Effective mass along ∇x from the ground state's density, in a simple cubic lattice with space group P23

In the infinite continuum, H = −∇² + (∇²√ρ)/√ρ has ground state √ρ, where

ρ = 1 + 0.15 C₁ − 0.5 C₂ − 0.15 C₃
C₁ = cos x + cos y + cos z
C₂ = sin x sin y sin z
C₃ = cos(2x + y) + cos(2x − y) + cyclic

For small k along ∇x the lowest band is φ|k|². Bound φ = m/m*, which is also a mean-field condensate's superfluid fraction at this density. “+ cyclic” adds the two images, under x → y → z → x, of all the terms before it in its sum.

Bounds and percentage ranges are rounded outwards (lower limits down, upper ones up). Percentages come from the printed numbers.

For periodic u, the state √ρ exp(iκ(x + u)) has energy κ²J, where J = ⟨ρ|∇(x + u)|²⟩ is a mean over the cell. The best u is exact to order κ², so φ = min J. Subdividing the cell proves 0.18 ≤ ρ ≤ 1.82, so φ ≥ 0.18. By Cauchy–Schwarz, any conserved current also gives a lower bound. A uniform one gives φ ≥ 1/⟨1/ρ⟩ ≥ 0.83, and straight streamlines (Leggett) the mean of each line's harmonic mean, φ ≥ 0.89. At fixed x, ρ averages to 1 + 0.15 cos x, so the best u(x) gives the harmonic mean of that, φ ≤ 0.989.

Any u has a residual r = ∇·ρ∇(x + u), and correcting it would lower J by exactly ⟨r (−∇·ρ∇)⁻¹ r⟩. Replacing ρ there by its extremes puts the minimum between J − R/0.18 and J − R/1.82, where R = ⟨r (−∇²)⁻¹ r⟩. These 29 waves are needed, with −∇²f = tf:

wave | t | mean square
f₁ = sin x | 1 | 1/2
f₂ = cos x sin y sin z | 3 | 1/8
f₃ = sin 2x cos y | 5 | 1/4
f₄ = sin x cos 2z | 5 | 1/4
f₅ = sin x cos y | 2 | 1/4
f₆ = sin x cos z | 2 | 1/4
f₇ = sin y sin z | 2 | 1/4
f₈ = sin 2x | 4 | 1/2
f₉ = cos 2x sin y sin z | 6 | 1/8
f₁₀ = sin 2x cos y cos z | 6 | 1/8
f₁₁ = cos x sin 2y sin z | 6 | 1/8
f₁₂ = sin x cos 2y cos z | 6 | 1/8
f₁₃ = cos x sin y sin 2z | 6 | 1/8
f₁₄ = sin x cos y cos 2z | 6 | 1/8
f₁₅ = sin 2x cos 2y | 8 | 1/4
f₁₆ = sin 2x cos 2z | 8 | 1/4
f₁₇ = sin 3x cos y | 10 | 1/4
f₁₈ = sin x cos 3z | 10 | 1/4
f₁₉ = sin y sin 3z | 10 | 1/4
f₂₀ = sin 2x cos 2y cos 2z | 12 | 1/8
f₂₁ = cos 3x sin 2y sin z | 14 | 1/8
f₂₂ = sin 3x cos y cos 2z | 14 | 1/8
f₂₃ = sin 2x cos 3y cos z | 14 | 1/8
f₂₄ = cos 2x sin y sin 3z | 14 | 1/8
f₂₅ = cos x sin 3y sin 2z | 14 | 1/8
f₂₆ = sin x cos 2y cos 3z | 14 | 1/8
f₂₇ = sin 4x | 16 | 1/2
f₂₈ = sin 4x cos 2y | 20 | 1/4
f₂₉ = sin 2x cos 4z | 20 | 1/4

∇x·∇C₁ = −f₁, ∇x·∇C₂ = f₂ and ∇x·∇C₃ = −4 f₃ − 2 f₄. So u = 0 has r = −0.15 f₁ − 0.5 f₂ + 0.6 f₃ + 0.3 f₄ and R = 0.15²×(1/2)/1 + 0.5²×(1/8)/3 + 0.6²×(1/4)/5 + 0.3²×(1/4)/5 ≈ 0.04417, giving 0.754 ≤ φ ≤ 0.976, which gains nothing from below. Next vary u in f₁, f₂, f₃ and f₄.

−∇·(C₁∇f₁) = f₅ + f₆ + f₈
−∇·(C₂∇f₁) = −f₉
−∇·(C₃∇f₁) = f₅ + 2 f₁₂ + 2 f₁₆ + 3 f₁₇
−∇·(C₁∇f₂) = f₇ + 2 f₉ + 2 f₁₁ + 2 f₁₃
−∇·(C₂∇f₂) = (1/4) f₈ − (1/2) f₁₅ − (1/2) f₁₆ + (3/4) f₂₀
−∇·(C₃∇f₂) = −f₉ + f₁₁ − f₁₃ + 2 f₁₉ + 3 f₂₁ + 3 f₂₄ + 3 f₂₅
−∇·(C₁∇f₃) = (3/2) f₅ + 2 f₈ + 5 f₁₀ + 3 f₁₅ + (7/2) f₁₇
−∇·(C₂∇f₃) = f₁₁ − 2 f₂₁
−∇·(C₃∇f₃) = 3 f₁₀ + 3 f₁₄ + 7 f₂₂ + 7 f₂₃ + 4 f₂₇ + 5 f₂₈
−∇·(C₁∇f₄) = (3/2) f₆ + 5 f₁₄ + 3 f₁₆ + (7/2) f₁₈
−∇·(C₂∇f₄) = −(1/2) f₇ + f₉ + (3/2) f₁₉ − 2 f₂₄
−∇·(C₃∇f₄) = f₈ + 3 f₁₂ − 3 f₁₄ + 7 f₂₂ + 7 f₂₆ + 5 f₂₉

With coefficients c₁, c₂, c₃ and c₄, J = 1 + 0.15 c₁ + 0.125 c₂ − 0.3 c₃ − 0.15 c₄ + 0.5 c₁² + 0.375 c₂² + 1.25 c₃² + 1.25 c₄². Near its minimum, u = −0.15 f₁ − 0.17 f₂ + 0.12 f₃ + 0.06 f₄ has J ≈ 0.9558 and
r = 0.01 f₂ − 0.027 f₅ + 0.009 f₆ + 0.0105 f₇ − 0.02575 f₈ + 0.1815 f₉ − 0.036 f₁₀ + 0.0855 f₁₁ − 0.018 f₁₂ + 0.0765 f₁₃ − 0.018 f₁₄ − 0.0115 f₁₅ − 0.0295 f₁₆ − 0.1305 f₁₇ − 0.0315 f₁₈ − 0.006 f₁₉ − 0.06375 f₂₀ − 0.1965 f₂₁ + 0.189 f₂₂ + 0.126 f₂₃ − 0.1365 f₂₄ − 0.0765 f₂₅ + 0.063 f₂₆ + 0.072 f₂₇ + 0.09 f₂₈ + 0.045 f₂₉.
Then R ≈ 0.00308 (its largest parts being 22% from f₉, 14% from f₁₇ and 11% from f₂₁), so 0.938 ≤ φ ≤ 0.955. The best u has the symmetry of ∇x·∇ρ, and all such waves up to a cutoff give:

symmetrized waves in u | J ≤ | φ ≥ | φ ≤ | width/(1 − φ) | time
13 with t ≤ 5 | 0.956 | 0.939 | 0.955 | 33% | 0.6 ms
29 with t ≤ 9 | 0.9546 | 0.9435 | 0.9535 | 21% | 0.6 ms
74 with t ≤ 17 | 0.9526 | 0.9505 | 0.9524 | 4.0% | 1 ms
170 with t ≤ 29 | 0.95217 | 0.95183 | 0.95214 | 0.65% | 3 ms
384 with t ≤ 51 | 0.952096 | 0.952056 | 0.952092 | 0.075% | 7 ms

So 1.050318 ≤ m*/m ≤ 1.050359. Second order in ρ − 1 gives 1 − 0.04417, which is provably too high, by 7.8% to 7.9% of 1 − φ.

Changing the modulation gives:

ρ | second order | certified φ
1 + 0.075 C₁ − 0.25 C₂ − 0.075 C₃ | 0.9890 | [0.9887, 0.9888]
1 − 0.5 C₂ − 0.15 C₃ | 0.9671 | [0.9649, 0.9651]
1 + 0.15 C₁ − 0.15 C₃ | 0.9663 | [0.9644, 0.9645]
1 + 0.15 C₁ − 0.5 C₂ | 0.9783 | [0.9774, 0.9775]